One proton and three neutrons in the 0g9/2 shell with a delta force: bounds on the lowest I = 3, T = 1 level

One proton and three neutrons occupy one j = 9/2 orbit, a finite basis of 20 states, as in the simplest model of ⁸⁴Nb on a ⁸⁰Zr core. In MeV,
H = −2 n₀ − 2.06 n₁ − 0.48 n₂ − 0.9 n₃ − 0.25 n₄ − 0.73 n₅ − 0.15 n₆ − 0.8 n₇ − 0.08 n₈ − 1.45 n₉,
where n_J counts the pairs of angular momentum J = 0, …, 9 (isospin 1 for even J, 0 for odd). The pair energies are those of an attractive contact force whose spin-triplet strength is 2 times its singlet strength, scaled and rounded. Bound E, the lowest of the seven levels with total spin I = 3 and isospin T = 1.

Bounds are rounded outwards (lower ones down, upper ones up), and the certificate's collected terms down. Gaps and percentages come from the printed numbers.

⟨H⟩ depends only on the mean n_J ≥ 0, so minimizing it under any conditions that every state obeys bounds E from below. There are 4·3/2 = 6 pairs, so E ≥ 6·(−2.06) = −12.36. Written as a sum over pairs, T² fixes Y = n₀ + n₂ + n₄ + n₆ + n₈ at T(T + 1)/2 + 3·4·2/8 = 4. Likewise I² fixes X = 2 n₁ + 6 n₂ + 12 n₃ + 20 n₄ + 30 n₅ + 42 n₆ + 56 n₇ + 72 n₈ + 90 n₉ at I(I + 1) + 4·2·j(j + 1) = 12 + 198 = 210. These sum rules give −10.10, at n₀ = 43/12, n₈ = 5/12 and n₉ = 2.

The square of the rank-k multipole operator (k = 2, …, 9) can't be negative. Recoupled into pairs, it is G_k = 4 + 2 Σ R_k(J) n_J ≥ 0, with R_k(J) = −10(−1)^J{9/2 9/2 J; 9/2 9/2 k} (a 6j symbol). The isovector one (k ≥ 1) is G′_k = 12 + 2 (Σ_(J even) − 3 Σ_(J odd)) R_k(J) n_J ≥ 0. The SO(5) quasi-spin Casimir gives n₀ = [(4 − v)(22 − v)/4 + t(t + 1) − 2]/10 at seniority v and reduced isospin t. State counting allows (v, t) = (2, 0) and (4, 1), with n₀ = 4/5 and 0, so n₀ ≤ 4/5.

Of these 18 inequalities the minimum violates six. Each step imposes the violated one that raises the bound most. Only the closest runners-up are named, and bounds come from the unrounded minima.
1. Imposing n₀ ≤ 4/5 gives E ≥ −6.13, at n₀ = 4/5, n₁ = 2, n₂ ≈ 0.370 and n₈ ≈ 2.83. In its place, G₅ (which was −3.2) would give −8.33, G₇ (which was −3.2) would give −8.57 and G₉ (which was −3.2) would give −8.76.
2. G₃ = 4 − (6006 n₀ + 4550 n₁ + 2093 n₂ − 555 n₃ − 2429 n₄ − 2709 n₅ − 1120 n₆ + 1568 n₇ + 2940 n₈ − 1764 n₉)/3003 is −3.66 there. Imposing G₃ ≥ 0 gives E ≥ −6.02, at n₀ = 4/5, n₁ ≈ 0.524, n₂ ≈ 2.34, n₈ = 25/29 and n₉ ≈ 1.48. In its place, G₅ (which was −0.31) would give −6.12.
Now all 18 hold. For a certificate, subtract the conditions with rounded multipliers, collect terms, and give all 6 pairs the lowest coefficient:
H ≥ H − 1.443 (4/5 − n₀) − 0.03093 G₃ − 1.53 (Y − 4) − 0.006193 (X − 210)
≥ 6.142 − 2.026 n₀ − 2.026 n₁ − 2.026 n₂ − 0.981 n₃ − 1.929 n₄ − 0.944 n₅ − 1.952 n₆ − 1.131 n₇ − 2.026 n₈ − 2.026 n₉
≥ 6.142 − 6·2.026 ≥ −6.02.
Leaving out one group at a time, the linear program falls to −7.56 without seniority and to −6.13 without the odd-rank G_k, and can spare the G′_k or the even-rank G_k.

Trial states in this sector bound E from above. One of greatest G₂, with n_J ≈ 0.27, 0.39, 1.54, 0.39, 1.06, 0.20, 0.13, 0.02, 1.00, 1.00, gives E ≤ −4.41. The best I = 3, T = 1 vector in 76 determinants (30 ms), with n_J ≈ 0.57, 0.38, 0.82, 0.62, 1.21, 0.04, 0.39, 0.12, 1.01, 0.84, gives E ≤ −4.66. The best vector's excess of 1.36 MeV over −6.02 comes from the certificate's terms (multiplier times value in the unrounded state), led by 1.045·0.618 for n₃ (47%), 1.443·0.232 for (4/5 − n₀) (25%), 0.097·1.21 for n₄ (9%), 0.895·0.116 for n₇ (8%) and 0.03093·2.43 for G₃ (6%).

For O of the form a†a†a† (T1) or a†a†a (T2), the three-body terms of O†O + OO† ≥ 0 cancel, which leaves 49 matrix conditions on the n_J, of size ≤ 10. Step 2 violates seven, above all T2 at rank 3/2 and isospin 1/2. That one implies −65 n₀ − 51 n₁ − 10 n₂ + 56 n₃ + 97 n₄ + 87 n₅ + 57 n₆ − n₇ − 28 n₈ + 62 n₉ ≥ 0, where step 2 has −35, and this cut alone gives −5.99. With all 49, a minimum (uncertified) has n_J ≈ 0.80, 0.53, 2.05, 0.00, 0.35, 0.00, 0.00, 0.00, 0.80, 1.47.
conditions | E ≥ | gap | time
sum rules | −10.10 | 342% | <1 ms
linear program | −6.02 | 86% | 2 ms
+ T1 | −6.02 | 86% | 20 ms
+ T2 | −5.97 | 82% | 60 ms
Gaps to the upper bound are shares of the 1.59 MeV of binding below −3.07, the mean energy of all T = 1 states. So −5.97 ≤ E ≤ −4.66 MeV, with the lower bound from the T2 row, whose own certificate isn't printed.

Nearby spins have these numbers of levels, two lower bounds and upper bound.
I | levels | linear program | + T1, T2 | E ≤
1 | 4 | −6.08 | −6.02 | −5.10
2 | 4 | −6.34 | −6.28 | −4.89
3 | 7 | −6.02 | −5.97 | −4.66
4 | 6 | −6.25 | −6.20 | −4.93
5 | 8 | −5.90 | −5.86 | −4.60
6 | 7 | −6.12 | −6.06 | −5.00
7 | 8 | −5.74 | −5.70 | −4.54
8 | 6 | −5.93 | −5.88 | −5.17
The lowest T = 1 level lies at or below −5.17. Run on all 15 possible spins, listed or not, the linear program leaves I ≤ 9 for it, the least bound among the rest being −4.25 at I = 10. Adding T1 and T2 excludes no more.